Rydberg blockade on a 20-site patch of the square lattice, at detuning Δ = 1

20 atoms sit on a square grid of spacing 1 (dots are empty):
  .  1  2  .
  3  4  5  6
  7  8  9 10
 11 12 13 14
 15 16 17 18
  . 19 20  .
A radius of 1.6 blockades 56 pairs. No such pair may be doubly excited. In units of half the Rabi frequency, H = −Σ σˣᵢ − Δk on the allowed configurations, where k counts excited atoms and Δ = 1. Bound the lowest energy E₀.

Bounds, including those on Hψ/ψ, ⟨k⟩ and the cliques' levels, are rounded outwards (lower ones down, upper ones up). Widths come from the printed bounds.

Keeping the blockade only inside the cliques {1,2}, {3,4,7,8}, {5,6,9,10}, {11,12,15,16}, {13,14,17,18}, {19,20} enlarges the space, which can only lower the energy. Each clique is then a superatom whose drive grows as √size, with lowest level −(1 + √(1 + 4×4))/2 > −2.562 and −(1 + √(1 + 4×2))/2 = −2, so E₀ ≥ −4×2.562 − 2×2 = −14.248.

Off-diagonal elements are ≤ 0, so E₀ ≥ min Hψ/ψ for any ψ > 0 (Barta). The N(k) configurations with k excitations leave at most F(k) atoms free to be excited. Take ψ = 0.72ᵏ. Then Hψ/ψ (last column) is lowest for an excited set that leaves the most free:
k | N | such a set | its free atoms | F | −k/0.72 − k − 0.72F ≥
0 | 1 | {} | {1…20} | 20 | −14.4
1 | 20 | {1} | {6…20} | 15 | −13.19
2 | 134 | {1,6} | {7,8,11…20} | 12 | −13.42
3 | 368 | {1,6,7} | {13…20} | 8 | −12.93
4 | 407 | {1,6,7,15} | {13,14,17,18,20} | 5 | −13.16
5 | 144 | {1,6,7,15,20} | {13,14} | 2 | −13.39
6 | 6 | {1,6,7,13,15,20} | {} | 0 | −14.34
So this ψ gives E₀ ≥ −14.40. From above, ψ = 0.7ᵏ weights the rows by N×0.49ᵏ ≈ 1, 9.80, 32.2, 43.3, 23.5, 4.07, 0.0830. The unrounded weights give ⟨k⟩ ≥ 2.798, so E₀ ≤ −(1 + 2/0.7)⟨k⟩ ≤ −10.79.

Now let ψ be any function of k. Barta gives E₀ ≥ −13.22 if every ratio r(k) = ψ(k+1)/ψ(k) has F(k)r(k) ≤ 13.22 − k − k/r(k−1). Rounding each down:
  r(0) = 13.22/20 → 0.661
  r(1) = (13.22 − 1 − 1/0.661)/15 → 0.713
  r(2) = (13.22 − 2 − 2/0.713)/12 → 0.701
  r(3) = (13.22 − 3 − 3/0.701)/8 → 0.742
  r(4) = (13.22 − 4 − 4/0.742)/5 → 0.765
  r(5) = (13.22 − 5 − 5/0.765)/2 → 0.842
and finally 13.22 − 6 − 6/0.842 ≈ 0.094 ≥ 0. This is a tridiagonal eigenproblem with squared off-diagonals (k+1)F(k) = 20, 30, 36, 32, 25, 12. Rayleigh's upper bound replaces F(k) by its mean (k+1)N(k+1)/N(k), giving 20, 2²×134/20 ≈ 26.8, 3²×368/134 ≈ 24.7, 4²×407/368 ≈ 17.7, 5²×144/407 ≈ 8.85, 6²×6/144 ≈ 1.50.

Or each excited atom brings its own factor:
atoms | neighbours | factor | true occupation ≈
1, 2, 19, 20 | 1: {2,3,4,5} | 0.88 | 0.24
3, 6, 15, 18 | 3: {1,4,7,8} | 0.88 | 0.25
7, 10, 11, 14 | 7: {3,4,8,11,12} | 0.66 | 0.18
4, 5, 16, 17 | 4: {1,2,3,5,7,8,9} | 0.31 | 0.04
8, 9, 12, 13 | 8: {3,4,5,7,9,11,12,13} | 0.66 | 0.08
Of the 1080 configurations, none is worse than the first of these three:
  {2,3,9,11,18,19} excited, none free: −6 − 4/0.88 − 2/0.66 ≥ −13.576
  {2,3,10,11,18,19} excited, none free: −6 − 4/0.88 − 2/0.66 ≥ −13.576
  none excited, all free: −8×0.88 − 4×0.31 − 8×0.66 ≥ −13.560
So E₀ ≥ −13.576, against −14.40 with one factor.

Barta's and Rayleigh's bounds, each optimized separately, with parameters counted after symmetry and widths relative to the 5.226 that driving provably gains below −6:
  ψ(k), from the two tridiagonal eigenvalues (6 parameters): [−13.2127, −10.8532], 45%
  a factor per excited atom (5 parameters): [−13.5636, −11.0602], 48%
  × a function of k (10 parameters): [−12.4557, −11.0925], 26%
  × a factor per free atom (15 parameters): [−11.6049, −11.2025], 7.7%
  × pair factors at distance 2 in the blockade graph (29 parameters): [−11.4784, −11.2067], 5.2%
  eigenvector (all 1080 configurations): [−11.2261, −11.2260]

Eigenvectors also give E₀ ≥ −10.4859 at Δ = 0.75 and −12.045 at 1.25. By concavity in Δ, the ground state's ⟨k⟩ lies between 4(11.226 − 10.4859) = 2.9604 and 4(12.045 − 11.226) = 3.276.